Order of two Bloch levels at X in a tetragonal lattice with space group P4₃22

A particle in the infinite continuum has H = −∇² + V, with

V = −0.2 C₁ − 0.3 C₂ + 0.1 C₃
C₁ = cos x + cos y
C₂ = sin x sin z + sin y cos z
C₃ = cos 2x + cos 2y

The coordinates are the phases bᵢ·r of the cell's reciprocal basis, so ∇² = ∂x² + ∂y² + 1.5∂z², with energies in units of ħ²b₁²/2m. Reciprocal vectors G = (h, j, l) have integer entries, and |G|² = h² + j² + 1.5l².

At Bloch vector k = (1/2, 0, 0), sector A is odd under (x, y, z) → (−x, −y, z + π) and (−x, y, −z). Sector B is even under (−x, −y, z + π) and (−x, y, −z). Bound their lowest levels, E_A and E_B, and Δ = E_B − E_A.

Bounds are rounded outwards (lower ones down, upper ones up), and each term in a sum's upper bound is rounded up. Percentages, and bounds on Δ for this V, come from the printed numbers.

Term by term V ≥ −(0.2×2 + 0.3×2 + 0.1×2) = −1.2, and subdividing the cell proves V ≥ v = −0.69.

Sector A has symmetrized waves of kinetic energy 0.25, 1.25, 1.75, …, of which eight are needed.

function | kinetic energy t | mean square
f₁ = sin(x/2) | 0.25 | 1/2
f₂ = sin(x/2) cos y | 1.25 | 1/4
f₃ = cos(x/2) sin z | 1.75 | 1/4
f₄ = sin(3x/2) | 2.25 | 1/2
f₅ = sin(x/2) sin y cos z | 2.75 | 1/8
f₆ = cos(3x/2) sin z | 3.75 | 1/4
f₇ = sin(x/2) cos 2y | 4.25 | 1/4
f₈ = sin(5x/2) | 6.25 | 1/2

C₁f₁ = −(1/2) f₁ + f₂ + (1/2) f₄
C₂f₁ = (1/2) f₃ + f₅ − (1/2) f₆
C₃f₁ = −(1/2) f₄ + f₇ + (1/2) f₈
Vf₁ = 0.1 f₁ − 0.2 f₂ − 0.15 f₃ − 0.15 f₄ − 0.3 f₅ + 0.15 f₆ + 0.1 f₇ + 0.05 f₈

So f₁ has energy θ = 0.25 + 0.1 = 0.35, and squared couplings (after normalization) w₂ = 0.2²/2 = 0.02, w₃ = 0.15²/2 = 0.01125, w₄ = 0.15² = 0.0225, w₅ = 0.3²/4 = 0.0225, w₆ = 0.15²/2 = 0.01125, w₇ = 0.1²/2 = 0.005 and w₈ = 0.05² = 0.0025. W = V − v is nonnegative with mean 0.79 in f₁, so Cauchy–Schwarz gives W ≥ |Wf₁⟩⟨Wf₁|/⟨f₁, Wf₁⟩ (Aronszajn). This rank-one term lifts the lowest level of −∇² + v from −0.44 to at least E, for any E between that and the next level, 0.56, at which Σ w/(t + v − E) ≤ 0.79²/(E + 0.44) − 0.79. At E = 0.24 the left side is 0.02/0.32 + 0.01125/0.82 + 0.0225/1.32 + 0.0225/1.82 + 0.01125/2.82 + 0.005/3.32 + 0.0025/5.32 ≤ 0.063 + 0.014 + 0.018 + 0.013 + 0.004 + 0.002 + 0.001 = 0.115 and the right is at least 0.127, so E_A ≥ 0.24. V averages 0.15 in f₂, so f₁ + u f₂ has energy (0.35 − 0.2 u + 0.7 u²)/(1 + 0.5 u²), and u = 0.19 gives E_A ≤ 0.34.

Sector B starts at t = 0.25, 1.25, 1.75, …, of which eight are needed.

function | t | mean square
g₁ = cos(x/2) | 0.25 | 1/2
g₂ = cos(x/2) cos y | 1.25 | 1/4
g₃ = sin(x/2) sin z | 1.75 | 1/4
g₄ = cos(3x/2) | 2.25 | 1/2
g₅ = cos(x/2) sin y cos z | 2.75 | 1/8
g₆ = sin(3x/2) sin z | 3.75 | 1/4
g₇ = cos(x/2) cos 2y | 4.25 | 1/4
g₈ = cos(5x/2) | 6.25 | 1/2

C₁g₁ = (1/2) g₁ + g₂ + (1/2) g₄
C₂g₁ = (1/2) g₃ + g₅ + (1/2) g₆
C₃g₁ = (1/2) g₄ + g₇ + (1/2) g₈
Vg₁ = −0.1 g₁ − 0.2 g₂ − 0.15 g₃ − 0.05 g₄ − 0.3 g₅ − 0.15 g₆ + 0.1 g₇ + 0.05 g₈

Here θ = 0.25 − 0.1 = 0.15, and w₂ = 0.2²/2 = 0.02, w₃ = 0.15²/2 = 0.01125, w₄ = 0.05² = 0.0025, w₅ = 0.3²/4 = 0.0225, w₆ = 0.15²/2 = 0.01125, w₇ = 0.1²/2 = 0.005 and w₈ = 0.05² = 0.0025. Now W has mean 0.59, and E = 0.085 lies between −0.44 and 0.56. The sum is 0.02/0.475 + 0.01125/0.975 + 0.0025/1.475 + 0.0225/1.975 + 0.01125/2.975 + 0.005/3.475 + 0.0025/5.475 ≤ 0.0422 + 0.0116 + 0.0017 + 0.0114 + 0.0038 + 0.0015 + 0.0005 = 0.0727, against 0.59²/0.525 − 0.59 ≥ 0.073, so E_B ≥ 0.085. V averages −0.05 in g₂, so g₁ + u g₂ has energy (0.15 − 0.2 u + 0.6 u²)/(1 + 0.5 u²), and u = 0.19 gives E_B ≤ 0.132.

So far −0.255 ≤ Δ ≤ −0.108, which already puts B lower. Now let P project on a sector's n functions of least kinetic energy, listed above or not. Ritz's upper bound ignores the rest. Schur's lower bound keeps the couplings to them, but lowers V to −0.69 among them. Aronszajn's lowers W = V + 0.69 ≥ 0 to WP(PWP)⁻¹PW, and also bounds the second level, which Temple's inequality needs.

sector | n | Ritz (upper) | Schur | Aronszajn | Temple | (upper − best lower)/splitting | time
A | 1 | 0.350 | 0.238 | 0.250 | 0.012 | 54% | 5 ms
A | 3 | 0.323 | 0.285 | 0.287 | 0.261 | 19% | 4 ms
A | 7 | 0.3010 | 0.2954 | 0.2955 | 0.2850 | 2.9% | 5 ms
A | 16 | 0.29646 | 0.29635 | 0.29635 | 0.29576 | 0.059% | 5 ms
A | 36 | 0.2963632 | 0.2963599 | 0.2963599 | 0.2963292 | 0.0018% | 9 ms
B | 1 | 0.150 | 0.078 | 0.085 | −0.009 | 35% | 5 ms
B | 3 | 0.125 | 0.106 | 0.106 | 0.083 | 10% | 4 ms
B | 7 | 0.1150 | 0.1087 | 0.1089 | 0.0963 | 3.3% | 5 ms
B | 16 | 0.109798 | 0.109740 | 0.109741 | 0.109400 | 0.031% | 5 ms
B | 36 | 0.1097458 | 0.1097443 | 0.1097443 | 0.1097300 | 0.00080% | 8 ms

Hence −0.1866189 ≤ Δ ≤ −0.1866141, and B is lower. Among all the levels at this k (uncertified), E_A is band 2 and E_B is band 1.

First-order perturbation theory gives Δ = −0.2. Second order gives 0.35 − 0.02/1 − 0.01125/1.5 − 0.0225/2 − 0.0225/2.5 − 0.01125/3.5 − 0.005/4 − 0.0025/6 ≈ 0.29737 for A, which is provably too high, by about 0.54% of |Δ|. For B it gives 0.15 − 0.02/1 − 0.01125/1.5 − 0.0025/2 − 0.0225/2.5 − 0.01125/3.5 − 0.005/4 − 0.0025/6 ≈ 0.10737, which is provably too low, by about 1.3% of |Δ|.

With λV in place of V, the two unrounded second-order sums predict Δ ≈ −0.2 λ + 0.01 λ².

λ | predicted | certified Δ
−1 | 0.210 | [0.206, 0.207]
0.25 | −0.0494 | [−0.0494, −0.0493]
0.5 | −0.0975 | [−0.0971, −0.0970]
1 | −0.190 | [−0.187, −0.186]
2 | −0.360 | [−0.335, −0.334]
4 | −0.640 | [−0.485, −0.484]